First stop band of a dielectric stack of five layers

An infinite stack of period 1 has thicknesses d = 0.1, 0.2, 0.15, 0.2 and 0.35 and permittivities ε = 2.25, 2, 5, 4 and 2. Let ν be the period over the vacuum wavelength, and λ = (2πν)². At normal incidence −(p u′)′ = λ w u, with p = 1 and w = ε. Bound the edges ν₁ and ν₂ of the first gap.

Bounds are rounded outwards (lower ones down, upper ones up). Percentages come from the printed numbers, and those after “at least” are rounded down.

The edges are the two lowest antiperiodic eigenvalues λⱼ = 1/xⱼ, and by Hadamard's theorem the period's transfer matrix has (2 + tr T)/4 = Π(1 − λxⱼ). A layer with r = d/p, m = wd and φ² = λrm multiplies (u, pu′) by [[cos φ, r sin φ/φ], [−λm sin φ/φ, cos φ]]. The running product T is a power series with exact rational coefficients, shown here cut short and rounded:

through layer | r | m | T₁₁ | T₁₂ | T₂₁ | T₂₂
1 | 0.1 | 0.225 | 1 − 0.01125λ + 2.1094×10⁻⁵λ² | 0.1 − 0.000375λ | −0.225λ + 0.00084375λ² | 1 − 0.01125λ + 2.1094×10⁻⁵λ²
2 | 0.2 | 0.4 | 1 − 0.09625λ + 0.0015065λ² | 0.3 − 0.0092917λ | −0.625λ + 0.019677λ² | 1 − 0.09125λ + 0.0014211λ²
3 | 0.15 | 0.75 | 1 − 0.24625λ + 0.012157λ² | 0.45 − 0.042667λ | −1.375λ + 0.14108λ² | 1 − 0.3725λ + 0.018269λ²
4 | 0.2 | 0.8 | 1 − 0.60125λ + 0.068474λ² | 0.65 − 0.1585λ | −2.175λ + 0.46942λ² | 1 − 0.8125λ + 0.092869λ²
5 | 0.35 | 0.7 | 1 − 1.485λ + 0.34001λ² | 1 − 0.53679λ | −2.875λ + 1.1853λ² | 1 − 1.39λ + 0.32443λ²

The full, unrounded product has
(2 + tr T)/4 ≈ 1 − 0.71875 λ + 0.1661096 λ² − 0.01533533 λ³ + 0.0007579842 λ⁴ − 2.330452×10⁻⁵ λ⁵ + …

The xⱼ are the Green's operator's eigenvalues, all positive, and Newton's identities give its traces sₙ = Σ xⱼⁿ:
s₁ = Σr Σm/4 = 1×2.875/4 = 0.71875
s₂ ≈ 0.71875 s₁ − 0.1661096 × 2 ≈ 0.1843824
s₃ ≈ 0.71875 s₂ − 0.1661096 s₁ + 0.01533533 × 3 ≈ 0.05913957
s₄ ≈ 0.71875 s₃ − 0.1661096 s₂ + 0.01533533 s₁ − 0.0007579842 × 4 ≈ 0.01986921
s₅ ≈ 0.71875 s₄ − 0.1661096 s₃ + 0.01533533 s₂ − 0.0007579842 s₁ + 2.330452×10⁻⁵ × 5 ≈ 0.006856631

Since x₁ ≤ s₁, ν₁ ≥ 0.187 (Lyapunov, Krein). The ratio sₙ/sₙ₋₁ bounds x₁ from below, being a weighted mean of the xⱼ. Likewise the roots of (s₃ − xs₂)(s₅ − xs₄) = (s₄ − xs₃)² are Ritz values, and bound x₁ and x₂ from below. From these s₂ to s₅, x² − 0.537120x + 0.0645173 ≈ 0, so x₁ ≥ 0.35577 and x₂ ≥ 0.181. Each leaves less of s₅ for the other: x₁⁵ + x₂⁵ ≤ s₅, with x₂ ≤ x₁, gives x₁ ≤ 0.36706 and x₂ ≤ 0.259. The exact traces confirm all four. Without rounding, in terms of ν = 1/(2π√x), and ending at other traces, against a true gap of about 0.07166 (uncertified, from the roots of 2 + tr T):

last trace | ν₁ | ν₂ | share of the gap proved
1 | ≥ 0.187 | ≥ 0.265 | none
2 | [0.242, 0.315] | ≥ 0.288 | none
3 | [0.254, 0.282] | ≥ 0.292 | 14.0%
4 | [0.259, 0.274] | [0.298, 0.664] | 33.5%
5 | [0.2627, 0.2669] | [0.312, 0.374] | 62.9%
6 | [0.26403, 0.26454] | [0.329, 0.341] | 90.0%
7 | [0.264212, 0.264258] | [0.3349, 0.3366] | 98.6%
8 | [0.2642285, 0.2642326] | [0.33574, 0.33599] | 99.8%
9 | [0.2642299, 0.2642304] | [0.335868, 0.335903] | 99.97%

Nine traces take 16 ms and forbid 0.2642304 < ν < 0.335868, a band 24% as wide as its central frequency. By their upper bounds, the two edges supply at least 50% and 31% of s₁, and 80% and 19% of s₃. The travel time is Σ√(rm) ≈ 0.150 + 0.283 + 0.335 + 0.400 + 0.495, so Bragg's condition gives ν ≈ 0.301, inside the gap.